Proving Temple's hypothesis for ¹A₁, ³A₁ and ³B₂ in BH₂⁵⁺ (isosceles triangle with apex angle 90°, R = 1 bohr)

Two electrons move in the continuum around fixed nuclei: H(1) and H(2) are each a distance R from B, at an angle of 90°, where R = 1. In atomic units Ĥ = h₁ + h₂ + 1/r₁₂, with h = −∇²/2 − 1/r_H(1) − 5/r_B − 1/r_H(2). Energies omit the nuclear repulsion, 2·5/1 + 1/1.414 ≈ 10.707. The point group is C2v, with H(1) at (0, 0.71, −0.51), B at (0, 0, 0.20) and H(2) at (0, −0.71, −0.51). In each of the sectors ¹A₁ (totally symmetric), ³A₁ and ³B₂ (transforming like y), the levels are E₀ ≤ E₁ ≤ …, with each multiplet counted once. How much repulsion must a bound on E₁ keep for Temple's inequality to bound E₀?

Bounds are rounded outwards (lower ones and ρ down, upper ones up). Gaps and widths come from the printed numbers, and the gaps are rounded up.

For a normalized ψ of K symmetrized correlated Gaussians, λ = ⟨Ĥ⟩ is an upper bound and r = (Ĥ − λ)ψ is the residual. If λ < ρ ≤ E₁, then (Ĥ − E₀)(Ĥ − ρ) ≥ 0, which gives Temple's E₀ ≥ λ − ‖r‖²/(ρ − λ). Even with half its kinetic energy, h is certified to stay above −29. So with T the electrons' kinetic energy and any s > 0, Ĥ + c ≥ (T + s)/2 for c = 58 + s/2. Dividing the product by Ĥ + c discounts the residual's short wavelengths, and gives the weighted bound E₀ ≥ λ − μ(ρ + c)/(ρ − λ) for a certified μ ≥ 2⟨r|(T + s)⁻¹|r⟩. Both norms are rounded up far enough to cover the rounding of λ.

The states of h below −1.19 are counted by the eigenvalues above 1 of its Birman–Schwinger kernel. Expanding that in 1950 Sturmians, with a bound on the rest, shows that eigenvalue number 31 is at most 0.927, so there are only 30: 13×a₁ + 7×b₂ + 7×b₁ + 3×a₂. Gaussian orbitals |i⟩ approximate those, and 3×b₁ + 3×b₂ + 6×a₁ + a₂ more, marked °, allow for correlation. Bounds on their residuals prove h ≥ Σ eᵢ|i⟩⟨i| − 1.19(1 − P), where P projects on all 43. These are the main ones used below, with their radius about the centre of charge, their mean inverse distance from each kind of centre (which shows where they sit) and their e:

orbital | √⟨r²⟩ | ⟨1/r_H(1)⟩ | ⟨1/r_B⟩ | e
1a₁ | 0.396 | 1.01 | 5.00 | −14.510
2a₁ | 0.940 | 1.33 | 1.39 | −5.583
1b₂ | 0.975 | 1.18 | 1.31 | −5.235
3a₁ | 1.2 | 0.69 | 1.35 | −4.448
2b₂ | 1.5 | 0.91 | 0.85 | −2.925
4a₁ | 1.7 | 0.76 | 0.74 | −2.732
6a₁ | 2.0 | 0.62 | 0.68 | −2.517
3b₂ | 2.2 | 0.58 | 0.66 | −2.433
7a₁ | 2.5 | 0.42 | 0.64 | −2.181
4b₂ | 3.1 | 0.48 | 0.45 | −1.596
13a₁ | 4.2 | 0.28 | 0.38 | −1.293
8b₂° | 1.7 | 0.84 | 1.54 | −0.408
14a₁° | 2.3 | 0.67 | 1.35 | −0.370
9b₂° | 2.0 | 1.37 | 0.92 | −0.284
15a₁° | 1.9 | 1.28 | 1.20 | −0.264
18a₁° | 0.88 | 1.54 | 2.98 | 1.601
19a₁° | 0.67 | 0.94 | 6.48 | 9.052

Without repulsion a configuration has its bare energy, the sum of its e. A state with an electron outside P is only known to lie above −14.510 − 1.19 = −15.700, a ceiling on every bound from these orbitals. Bazley's projection restores part of the repulsion: by Cauchy–Schwarz, 1/r₁₂ is at least the operator that is (Q r₁₂ Q)⁻¹ on a set Q of configurations and 0 elsewhere, so that replacement lowers every level. A bound is set either by an eigenvalue of the matrix inside Q or by something left outside. Q starts from the lowest two configurations. Each later step adds the lowest one outside if that holds the bound down, and otherwise the one that gains most at that step. The first few give a certificate: with their bare energies D on a diagonal and a rounded matrix M ≥ Q r₁₂ Q, completing squares in D + M⁻¹ − x leaves as many negative ones as there are eigenvalues below x. That is done with the exact M⁻¹ and shown rounded, without terms under 0.0005, and rounding M and x can leave it a little below the table's row for the same configurations. The conclusions use each table's last row, and not these short certificates. Each table also shows how far below λ the two bounds on E₀ fall with that ρ, rounded up.

¹A₁ has 19·20/2 (a₁⊗a₁) + 10·11/2 (b₂⊗b₂) + 10·11/2 (b₁⊗b₁) + 4·5/2 (a₂⊗a₂) = 310 configurations. With K = 128 (24 s), λ = −26.0506973, ‖r‖² = 3.01, s = 20, c = 68 and μ = 2.07×10⁻⁶.

added to Q | its bare energy | ρ set by | ρ | ρ − λ | Temple gap | weighted gap
nothing |  | 1a₁ 2a₁ | −20.093 | 5.9576973 | 0.506 | 0.0000167
(1a₁)² | −14.510 − 14.510 = −29.020 | 1a₁ 2a₁ | −20.093 | 5.9576973 | 0.506 | 0.0000167
1a₁ 2a₁ | −14.510 − 5.583 = −20.093 | Q's matrix | −19.055 | 6.9956973 | 0.431 | 0.0000145
1a₁ 6a₁ | −14.510 − 2.517 = −17.027 | Q's matrix | −19.039 | 7.0116973 | 0.430 | 0.0000145
1a₁ 4a₁ | −14.510 − 2.732 = −17.242 | Q's matrix | −19.025 | 7.0256973 | 0.429 | 0.0000145
1a₁ 18a₁° | −14.510 + 1.601 = −12.909 | Q's matrix | −19.009 | 7.0416973 | 0.428 | 0.0000145
1a₁ 15a₁° | −14.510 − 0.264 = −14.774 | Q's matrix | −18.991 | 7.0596973 | 0.427 | 0.0000144
all 310 |  | Q's matrix | −18.866 | 7.1846973 | 0.419 | 0.0000142

Dropping the repulsion already gives ρ > λ. For the first three, with x = −19.04:

rows of M | rows of M⁻¹, to four decimals | diagonal of D + M⁻¹ − x
0.439  −0.094  −0.030 | 2.3316  0.2322  0.0588 | −7.6484
−0.094  0.990  −0.182 | 0.2322  1.0512  0.1039 | −0.0018
−0.030  −0.182  1.909 | 0.0588  0.1039  0.5347 | 2.5477

The quadratic form is about −7.648(v₁ − 0.030v₂ − 0.008v₃)² + 2.548(v₃ + 0.041v₂)² + 0.0009v₂². Outside Q nothing is below 1a₁ 3a₁ at −18.958, so E₁ ≥ −19.04, against the table's −19.039.

³A₁ has 19·18/2 (a₁⊗a₁) + 10·9/2 (b₂⊗b₂) + 10·9/2 (b₁⊗b₁) + 4·3/2 (a₂⊗a₂) = 267 configurations. With K = 256 (89 s), λ = −19.005205, ‖r‖² = 2.26, s = 20, c = 68 and μ = 5.67×10⁻⁶.

added to Q | its bare energy | ρ set by | ρ | ρ − λ | Temple gap | weighted gap
nothing |  | 1a₁ 3a₁ | −18.958 | 0.047205 | 47.9 | 0.005891
1a₁ 2a₁ | −14.510 − 5.583 = −20.093 | 1a₁ 3a₁ | −18.958 | 0.047205 | 47.9 | 0.005891
1a₁ 3a₁ | −14.510 − 4.448 = −18.958 | Q's matrix | −18.044 | 0.961205 | 2.36 | 0.000295
1a₁ 7a₁ | −14.510 − 2.181 = −16.691 | Q's matrix | −18.017 | 0.988205 | 2.29 | 0.000287
1a₁ 14a₁° | −14.510 − 0.370 = −14.880 | Q's matrix | −18.006 | 0.999205 | 2.27 | 0.000284
1a₁ 13a₁ | −14.510 − 1.293 = −15.803 | Q's matrix | −17.991 | 1.014205 | 2.23 | 0.000280
1a₁ 19a₁° | −14.510 + 9.052 = −5.458 | Q's matrix | −17.982 | 1.023205 | 2.21 | 0.000278
all 267 |  | Q's matrix | −17.931 | 1.074205 | 2.11 | 0.000265

Dropping the repulsion already gives ρ > λ. For the first three, with x = −18.018:

rows of M | rows of M⁻¹, to four decimals | diagonal of D + M⁻¹ − x
1.039  −0.072  −0.005 | 0.9671  0.0662  0.0112 | −1.1079
−0.072  1.104  −0.311 | 0.0662  0.9466  0.1296 | 0.0066
−0.005  −0.311  2.274 | 0.0112  0.1296  0.4575 | 1.7845

The quadratic form is about 1.785(v₃ + 0.006v₁ + 0.073v₂)² − 1.108(v₁ − 0.059v₂)² + 0.0011v₂². Outside Q nothing is below 1a₁ 4a₁ at −17.242, so E₁ ≥ −18.018, against the table's −18.017.

³B₂ has 19·10 (a₁⊗b₂) + 10·4 (b₁⊗a₂) = 230 configurations. With K = 256 (86 s), λ = −18.611964, ‖r‖² = 2.16, s = 20, c = 68 and μ = 4.97×10⁻⁶.

added to Q | its bare energy | ρ set by | ρ | ρ − λ | Temple gap | weighted gap
nothing |  | 1a₁ 2b₂ | −17.435 | 1.176964 | 1.84 | 0.000214
1a₁ 1b₂ | −14.510 − 5.235 = −19.745 | 1a₁ 2b₂ | −17.435 | 1.176964 | 1.84 | 0.000214
1a₁ 2b₂ | −14.510 − 2.925 = −17.435 | 1a₁ 3b₂ | −16.943 | 1.668964 | 1.30 | 0.000153
1a₁ 3b₂ | −14.510 − 2.433 = −16.943 | Q's matrix | −16.744 | 1.867964 | 1.16 | 0.000137
1a₁ 4b₂ | −14.510 − 1.596 = −16.106 | Q's matrix | −16.724 | 1.887964 | 1.15 | 0.000135
1a₁ 8b₂° | −14.510 − 0.408 = −14.918 | Q's matrix | −16.697 | 1.914964 | 1.13 | 0.000134
1a₁ 9b₂° | −14.510 − 0.284 = −14.794 | Q's matrix | −16.694 | 1.917964 | 1.13 | 0.000133
all 230 |  | Q's matrix | −16.679 | 1.932964 | 1.12 | 0.000132

Dropping the repulsion already gives ρ > λ. For the first three, with x = −16.745:

rows of M | rows of M⁻¹, to four decimals | diagonal of D + M⁻¹ − x
1.006  −0.132  −0.252 | 1.0369  0.0878  0.1252 | −1.9631
−0.132  1.474  0.059 | 0.0878  0.6867  −0.0090 | −0.0033
−0.252  0.059  2.045 | 0.1252  −0.0090  0.5047 | 0.3067

The quadratic form is about −1.963(v₁ − 0.045v₂ − 0.064v₃)² + 0.315(v₃ − 0.011v₂)² + 0.0005v₂². Outside Q nothing is below 1a₁ 4b₂ at −16.106, so E₁ ≥ −16.745, against the table's −16.744.

Below, E₀ is enclosed by λ and the smallest gap. Separate Ritz calculations bound E₁ from above. The width of E₀'s enclosure is given relative to the ionization energy (the ion's ground energy, from a separate trial function, less this level's upper bound: −14.507 + 26.050 = 11.543 for ¹A₁, −14.507 + 19.005 = 4.498 for ³A₁, −14.507 + 18.611 = 4.104 for ³B₂).

sector | leading configurations of E₀ → E₁ (uncertified) | E₀ | width | E₁ | E₁ − E₀
¹A₁ | (1a₁)² (98%) → 1a₁ 2a₁ (96%) | [−26.0507115, −26.0506973] | 0.00012% | [−18.866, −18.810] | [7.184, 7.241]
³A₁ | 1a₁ 2a₁ (98%) → 1a₁ 3a₁ (97%) | [−19.005470, −19.005205] | 0.0059% | [−17.931, −17.918] | [1.074, 1.088]
³B₂ | 1a₁ 1b₂ (98%) → 1a₁ 2b₂ (96%) | [−18.612096, −18.611964] | 0.0032% | [−16.679, −16.654] | [1.932, 1.959]

The second Ritz value of ψ's Gaussians, −18.714 in ¹A₁ and −16.623 in ³B₂, is above E₁ and would be a false ρ. The lowest triplet is ³A₁, as the same methods give ³B₂ ≥ −18.612096, ³B₁ ≥ −18.156 and ³A₂ ≥ −16.445.